Ternary alloy on the simple cubic lattice: how to share the energy among clusters

The infinite simple cubic lattice consists of the integer points (x, y, z), with metric R² = x² + y² + z². Each site holds an atom X, Y or Z. An X or Y has the energy −μ, and a pair of them has V, labelled by its symmetry class and species. Z has no energy.

class | R² | example | pairs per site
1 | 1 | (0,0,0) to (1,0,0) | 3
3 | 3 | (0,0,0) to (1,1,1) | 4

Bound the ground-state energy per site, E₀, for (V₁_XX, V₁_YY, V₁_XY, V₃_XX, V₃_YY, V₃_XY, μ_X, μ_Y) = (3, 1, −1, 1, 1, 1, 2, 4), (10, 2, −4, 4, 1, 3, 13, 17) and (8, −9, 1, 1, 3, −4, 18, 9).

With θ and P the fractions of sites and of ordered pairs that hold those species, the energy per site is E = 3V₁_XX P₁_XX + 3V₁_YY P₁_YY + 6V₁_XY P₁_XY + 4V₃_XX P₃_XX + 4V₃_YY P₃_YY + 8V₃_XY P₃_XY − μ_X θ_X − μ_Y θ_Y. If a cluster's energy ε averages to E over its symmetry images, then E₀ ≥ min ε. Equal shares divide each coefficient by the number of such terms in the cluster. Optimized shares, from a linear program, move weight between terms that are congruent under the lattice's symmetries. Consistent marginals also allow differences of congruent products that are not in H, which average to zero too. Every bound is checked exactly on all states. The clusters need not be nested, and a site's letter also stands for its value.

sites | cluster | terms in θ_X, θ_Y, P₁_XX, P₁_YY, P₁_XY, P₃_XX, P₃_YY, P₃_XY | states up to symmetry
4 | a (0,0,0), b (1,1,0), c (0,0,1), d (1,1,1) | 4, 4, 2, 2, 4, 2, 2, 4 | 27
6 | a (0,0,0), b (0,1,0), c (1,1,0), d (0,0,1), e (1,0,1), f (1,1,1) | 6, 6, 6, 6, 12, 3, 3, 6 | 92
8 | a (0,0,0), b (1,0,0), c (0,1,0), d (1,1,0), e (0,0,1), f (1,0,1), g (0,1,1), k (1,1,1) | 8, 8, 12, 12, 24, 4, 4, 8 | 267

The 4-site cluster can be checked by hand. The table below lists its states up to symmetry, with their sums of the terms in θ_X, θ_Y, P₁_XX, P₁_YY, P₁_XY, P₃_XX, P₃_YY, P₃_XY, and their energies.
For (3, 1, −1, 1, 1, 1, 2, 4), equal shares for (θ_X, θ_Y, P₁_XX, P₁_YY, P₁_XY, P₃_XX, P₃_YY, P₃_XY) are (−1/2, −1, 9/2, 3/2, −3/2, 2, 2, 2), which gives ε₁ ≥ −3.
For (10, 2, −4, 4, 1, 3, 13, 17), equal shares are (−13/4, −17/4, 15, 3, −6, 8, 2, 6), which gives ε₂ ≥ −17.
For (8, −9, 1, 1, 3, −4, 18, 9), equal shares are (−9/2, −9/4, 12, −27/2, 3/2, 2, 6, −8), which gives ε₃ ≥ −31.

abcd | sums of its terms | 2ε₁ | 4ε₂ | 4ε₃
ZZZZ | 0, 0, 0, 0, 0, 0, 0, 0 | 0 | 0 | 0
ZZZX | 1, 0, 0, 0, 0, 0, 0, 0 | −1 | −13 | −18
ZZZY | 0, 1, 0, 0, 0, 0, 0, 0 | −2 | −17 | −9
ZZXX | 2, 0, 0, 0, 0, 0, 0, 0 | −2 | −26 | −36
ZZXY | 1, 1, 0, 0, 0, 0, 0, 0 | −3 | −30 | −27
ZZYY | 0, 2, 0, 0, 0, 0, 0, 0 | −4 | −34 | −18
ZXZX | 2, 0, 1, 0, 0, 0, 0, 0 | 7 | 34 | 12
ZXZY | 1, 1, 0, 0, 1, 0, 0, 0 | −6 | −54 | −21
ZXXZ | 2, 0, 0, 0, 0, 1, 0, 0 | 2 | 6 | −28
ZXXX | 3, 0, 1, 0, 0, 1, 0, 0 | 10 | 53 | 2
ZXXY | 2, 1, 0, 0, 1, 1, 0, 0 | −3 | −35 | −31
ZXYZ | 1, 1, 0, 0, 0, 0, 0, 1 | 1 | −6 | −59
ZXYX | 2, 1, 1, 0, 0, 0, 0, 1 | 9 | 41 | −29
ZXYY | 1, 2, 0, 0, 1, 0, 0, 1 | −4 | −47 | −62
ZYZY | 0, 2, 0, 1, 0, 0, 0, 0 | −1 | −22 | −72
ZYXX | 2, 1, 0, 0, 1, 0, 0, 1 | −3 | −43 | −71
ZYXY | 1, 2, 0, 1, 0, 0, 0, 1 | 2 | −11 | −122
ZYYZ | 0, 2, 0, 0, 0, 0, 1, 0 | 0 | −26 | 6
ZYYX | 1, 2, 0, 0, 1, 0, 1, 0 | −4 | −63 | −6
ZYYY | 0, 3, 0, 1, 0, 0, 1, 0 | 1 | −31 | −57
XXXX | 4, 0, 2, 0, 0, 2, 0, 0 | 22 | 132 | 40
XXXY | 3, 1, 1, 0, 1, 1, 0, 1 | 9 | 36 | −33
XXYY | 2, 2, 0, 0, 2, 0, 0, 2 | −4 | −60 | −106
XYXY | 2, 2, 1, 1, 0, 0, 0, 2 | 14 | 60 | −124
XYYX | 2, 2, 0, 0, 2, 1, 1, 0 | −4 | −68 | −10
XYYY | 1, 3, 0, 1, 1, 0, 1, 1 | 1 | −44 | −101
YYYY | 0, 4, 0, 2, 0, 0, 2, 0 | 6 | −28 | −96

For (3, 1, −1, 1, 1, 1, 2, 4), take species Y where 2x + 2y + z ≡ 0 mod 4; species X for 2; otherwise species Z (4-site cell). Its moments (θ_X, θ_Y, P₁_XX, P₁_YY, P₁_XY, P₃_XX, P₃_YY, P₃_XY) are (1/4, 1/4, 0, 0, 1/6, 0, 0, 0), so E₀ ≤ −5/2. The table gives a lowest state of each cluster under equal shares, and its lower bounds. Gaps, in brackets, are relative to the ordering energy (a uniformly random configuration’s energy minus this one’s), 4/9 + 5/2 = 53/18. Optimized shares and consistent marginals gain nothing on these clusters.

sites | lowest state | equal
4 | ZXZY | −3 (17%)
6 | ZZZYXY | −8/3 (5.7%)
8 | ZZZZXYYX | −5/2

So E₀ = −5/2.

For (10, 2, −4, 4, 1, 3, 13, 17), take species Y where x + y + z ≡ 0 mod 2; otherwise species X (2-site cell). Its moments are (1/2, 1/2, 0, 0, 1/2, 0, 0, 1/2), so E₀ ≤ −15. Gaps, in brackets, are relative to the ordering energy, −34/9 + 15 = 101/9. Optimized shares and consistent marginals gain nothing on these clusters.

sites | lowest state | equal
4 | XYYX | −17 (18%)
6 | XYXYXY | −15
8 | XYYXYXXY | −15

So E₀ = −15.

For (8, −9, 1, 1, 3, −4, 18, 9), take species Y where z ≡ 0 mod 2; otherwise species X (2-site cell). Its moments are (1/2, 1/2, 1/3, 1/3, 1/6, 0, 0, 1/2), so E₀ ≤ −59/2. Gaps, in brackets, are relative to the ordering energy, −94/9 + 59/2 = 343/18. Optimized shares and consistent marginals gain nothing on these clusters.

sites | lowest state | equal
4 | XYXY | −31 (7.9%)
6 | XXXYYY | −59/2
8 | XXXXYYYY | −59/2

So E₀ = −59/2.

The linear programs for the two largest clusters took 0.05 s on 6 sites and 0.1 s on 8 sites.